Ising model on the rectangular lattice, with J₁, J₂, J₃ and h

The infinite rectangular lattice consists of the integer points (x, y), with metric R² = x² + 2y². Each site has a spin σ = ±1, and H = Σ J σᵢσⱼ − Σ h σᵢ, counting each pair once, with couplings labelled by symmetry class.

class | R² | example | pairs per site
1 | 1 | (0,0) to (1,0) | 1
2 | 2 | (0,0) to (0,1) | 1
3 | 3 | (0,0) to (1,1) | 2

Bound the ground-state energy per site, E₀, for (J₁, J₂, J₃, h) = (3, 1, 1, 11), (4, 1, 1, 1), (−3, −1, 1, 1) and (−3, −2, 1, 1).

With spatial averages M = ⟨σ⟩ and C = ⟨σᵢσⱼ⟩, the energy per site is E = J₁C₁ + J₂C₂ + 2J₃C₃ − hM. An inequality that holds in every state of a small cluster can be averaged over all the cluster's symmetry images. That makes it a linear constraint on these moments in any configuration, periodic or not. Below, a, b, c, … are the values on a cluster's sites, in order, and brackets give the classes of their pairs. Each step adds a constraint that the last optimum violates, and minimizes E again. The steps were picked from a wider search, with the final certificate known.

For (3, 1, 1, 11), E = −11M + 3C₁ + C₂ + 2C₃. Term by term, E ≥ −17 at the moments (M, C₁, C₂, C₃) = (1, −1, −1, −1).
On the pair a (0,0), b (1,0) [in class 1], L₁ = ⟨(1−a)(1−b)⟩ = 1 − 2M + C₁ ≥ 0. It was −2 at the last optimum; now linear programming gives E ≥ −11 at (1, 1, −1, −1).
On (0,0), (1,1) [in class 3], L₂ = ⟨(1−a)(1−b)⟩ = 1 − 2M + C₃ ≥ 0. It was −2; now E ≥ −7 at (1, 1, −1, 1).
On (0,0), (0,1) [in class 2], L₃ = ⟨(1−a)(1−b)⟩ = 1 − 2M + C₂ ≥ 0. It was −2; now E ≥ −6 at (0, −1, −1, −1).
On the right triangle a (0,0), b (1,0), c (0,1) [ab in class 1; ac in 2; bc in 3], ⟨(a+b+c)²⟩ = 3 + 2C₁ + 2C₂ + 2C₃ ≥ 1, as the sum is odd, so L₄ = 1 + C₁ + C₂ + C₃ ≥ 0. It was −2; now E ≥ −17/3 at (1/3, −1/3, −1/3, −1/3).
On the rectangle a (0,0), b (1,0), c (0,1), d (1,1) [ab, cd in 1; ac, bd in 2; ad, bc in 3], ⟨(a+b+c+d−1)²⟩ = 5 − 8M + 4C₁ + 4C₂ + 4C₃ ≥ 1, so L₅ = 1 − 2M + C₁ + C₂ + C₃ ≥ 0. It was −2/3; now E ≥ −11/2 at (1/2, 0, 0, 0).
The certificate is E + 11/2 = (11/4)L₁ + (7/4)L₂ + (3/4)L₃ + (1/4)L₅, in which no term is negative. From above, a search of periodic cells suggests σ = −1 only where 2x + y ≡ 0 mod 4 (4-site cell). Per cell 2 of 4, 2 of 4 and 4 of 8 pairs are antiparallel, which matches the optimum, so E₀ = −11/2.
Relative to the ordering energy (a uniformly random configuration’s energy minus this one’s), 11/2, the gap went 209%, 100%, 27%, 9.1%, 3.0%, 0, and dropping one constraint reopens it to 100% (L₁), 64% (L₂), 27% (L₃) or 3.0% (L₅). For general couplings the multipliers are (2J₁ − 2J₂ − 4J₃ + h)/4 on L₁, (4J₃ + h − 2J₁ − 2J₂)/4 on L₂, (2J₂ + h − 2J₁ − 4J₃)/4 on L₃ and (2J₁ + 2J₂ + 4J₃ − h)/4 on L₅. Varying h alone, the proof holds for 8 ≤ h ≤ 12. Below 8 the structure is beaten by σ = −1 only where x ≡ 0 mod 2 (2-site cell), with moments (0, −1, 1, −1). Above 12 it is beaten by σ = +1 everywhere, with moments (1, 1, 1, 1).

For (4, 1, 1, 1), E = −M + 4C₁ + C₂ + 2C₃. With L₁ to L₅, E ≥ −5 at (0, −1, 1, −1).
The certificate is E + 5 = (1/2)L₄ + (1/2)L₅ + 3(1 + C₁) + (1 + C₃). Take σ = −1 only where x ≡ 0 mod 2 (2-site cell). Per cell 2 of 2, 0 of 2 and 4 of 4 pairs are antiparallel, which matches the optimum, so E₀ = −5.
Relative to the ordering energy, 5, dropping one constraint reopens the gap to 20% (L₄). Dropping just L₅ costs nothing. As C₂ = 1 + L₄ − (1 + C₁) − (1 + C₃), and C₂ ≤ 1 always, any configuration within ε of E₀ has 1 − ε ≤ C₂ ≤ 1.

For (−3, −1, 1, 1), E = −M − 3C₁ − C₂ + 2C₃. With L₁ to L₅, E ≥ −6 at (0, 1, 1, −1).
On the sites of L₄, (b+c−a)² ≥ 1 gives L₆ = 1 − C₁ − C₂ + C₃ ≥ 0. It was −2; now E ≥ −4 at (0, 1, −1, −1).
The certificate is E + 4 = (1/2)L₂ + L₆ + 2(1 − C₁) + (1/2)(1 + C₃). Take σ = −1 only where y ≡ 0 mod 2 (2-site cell). Per cell 0 of 2, 2 of 2 and 4 of 4 pairs are antiparallel, which matches the optimum, so E₀ = −4.
Relative to the ordering energy, 4, the gap went 50%, 0, and dropping one constraint reopens it to 50% (L₆). Dropping just L₂ costs nothing. The simpler choice of σ = +1 everywhere has moments (1, 1, 1, 1), so the certificate's nonzero term is 1 + C₃ = 2, and it lies (1/2)·2 = 1 above the lower bound.

For (−3, −2, 1, 1), E = −M − 3C₁ − 2C₂ + 2C₃. With L₁ to L₆, E ≥ −4 at (1, 1, 1, 1).
The certificate is E + 4 = (1/2)L₂ + (3/2)L₆ + (3/2)(1 − C₁) + (1/2)(1 − C₂). Take σ = +1 everywhere. Per cell 0 of 1, 0 of 1 and 0 of 2 pairs are antiparallel, which matches the optimum, so E₀ = −4.
Relative to the ordering energy, 4, dropping one constraint reopens the gap to 75% (L₆). Dropping just L₂ costs nothing. For general couplings the multipliers are h/2 on L₂, (4J₃ − h)/2 on L₆, (h − 2J₁ − 4J₃)/2 on (1 − C₁) and (h − 2J₂ − 4J₃)/2 on (1 − C₂). Varying J₃ alone, the proof holds for 1/4 ≤ J₃ ≤ 5/4. Above 5/4 the structure is beaten by σ = −1 only where y ≡ 0 mod 2 (2-site cell), with moments (0, 1, −1, −1).

The searches whose results were kept took 0.5 s.